Relaxation rate of a birth–death process with mate-limited reproduction

A count n = 0, 1, 2, … rises by one at rate b(n) = 3 + 0.25n²/(n + 5) (inflow + mate-limited reproduction) and falls by one at rate d(n) = n (decay). Bound the generator's gap Δ, with no cut-off on n.

Bounds are rounded outwards (lower ones down, upper ones up), and the constant B in Hardy's inequality is rounded up. Percentages come from the printed bounds.

For any observable f, the differences f(n+1) − f(n) decay under a tridiagonal matrix whose row n is −d(n), a(n) = b(n) + d(n+1), −b(n+1). Constants drop out, so its lowest level is Δ. A positive trial vector with successive ratios v(n) gives Chen's Barta-type bound Δ ≥ inf κ(n), κ = a(n) − d(n)/v(n−1) − b(n+1)v(n).
With v = 1, κ = (3n² + 33n + 115)/[4(n + 5)(n + 6)], and runs 23/24, 0.899, 0.862, 0.837, 59/72, 71/88, …. Its infimum is the limit n → ∞, so Δ ≥ 3/4.
With v = 51/50, κ = (149n³ + 8881n² + 82857n + 274635)/[10200(n + 5)(n + 6)], and runs 0.8975, 0.856, 0.835, 0.827, 0.825, 0.828, 0.835, …. Its least value is at n = 4, so Δ ≥ 0.825.

From π(n+1)/π(n) = b(n)/d(n+1), the equilibrium π runs 0.043, 0.129, 0.196, 0.205, 0.168, 0.116, 0.070, 0.038, 0.019, 0.0090, 0.0040, …, with median 3. Hardy's inequality gives Δ ≥ 1/(4B), where B is the largest product of a tail's probability and the resistance Σ1/(πb) between it and the median. From the unrounded π, the largest on each side are 0.1716 × 4.179 for n ≤ 1 and 0.2592 × 3.211 for n ≥ 5. So Δ ≥ 1/(4 × 0.833) ≥ 0.300.

To force κ ≥ x, take p(n) = b(n+1)v(n) from the pivots p(n) = a(n) − x − b(n)d(n)/p(n−1). Long values of b, d and a are shown to five digits, but used unrounded:
n | b | d | a | p at x = 0.83, rounded down | at 0.84, up
0 | 3 | 0 | 4 | 3.17 | 3.16
1 | 73/24 | 1 | 121/24 | 3.252 | 3.24
2 | 22/7 | 2 | 43/7 | 3.379 | 3.363
3 | 3.28125 | 3 | 7.28125 | 3.538 | 3.515
4 | 31/9 | 4 | 76/9 | 3.72 | 3.685
5 | 3.625 | 5 | 9.625 | 3.922 | 3.867
6 | 42/11 | 6 | 119/11 | 4.147 | 4.054
7 | 193/48 | 7 | 577/48 | 4.403 | 4.239
8 | 55/13 | 8 | 172/13 | 4.713 | 4.407
9 | 249/56 | 9 | 809/56 | 5.125 | 4.526
10 | 14/3 | 10 | 47/3 | 5.73 | 4.516
11 | 4.890625 | 11 | 16.891 | 6.671 | 4.139
12 | 87/17 | 12 | 308/17 | – | 2.441
13 | 385/72 | 13 | 1393/72 | – | −9.97
As p(11) ≥ (5/4)b(12), continue with v = 5/4. Then κ(12 + j) − 0.83 ≥ (55j³ + 2353j² + 31185j + 122843)/[400(j + 17)(j + 18)] ≥ 0, so Δ ≥ 0.83. The pivot −9.97 shows that a finite block has a level at or below 0.84, so Δ ≤ 0.84.

The same two tests, with x optimized:
pivots kept | tail v | Δ ≥ | Δ ≤ | width over the best upper bound | seconds
3 | 51/50 | 0.825 | 2.01 | 142% | 0.1
6 | 51/50 | 0.8345 | 1.13 | 35% | 0.1
9 | 51/50 | 0.83586 | 0.896 | 7.2% | 0.1
11 | 51/50 | 0.83652 | 0.854 | 2.1% | 0.1
14 | 51/50 | 0.836816 | 0.8386 | 0.21% | 0.1
17 | 51/50 | 0.836850 | 0.83699 | 0.017% | 0.1
20 | 51/50 | 0.836853 | 0.836862 | 0.0011% | 0.1

So 0.836853 ≤ Δ ≤ 0.836862, a width of 0.0011% of the upper bound. Hardy reaches 36% of that bound, and v = 51/50 reaches 99%. The test function n has ⟨b⟩/Var n ≈ 3.38/4.04, about 1.00 times that bound (uncertified).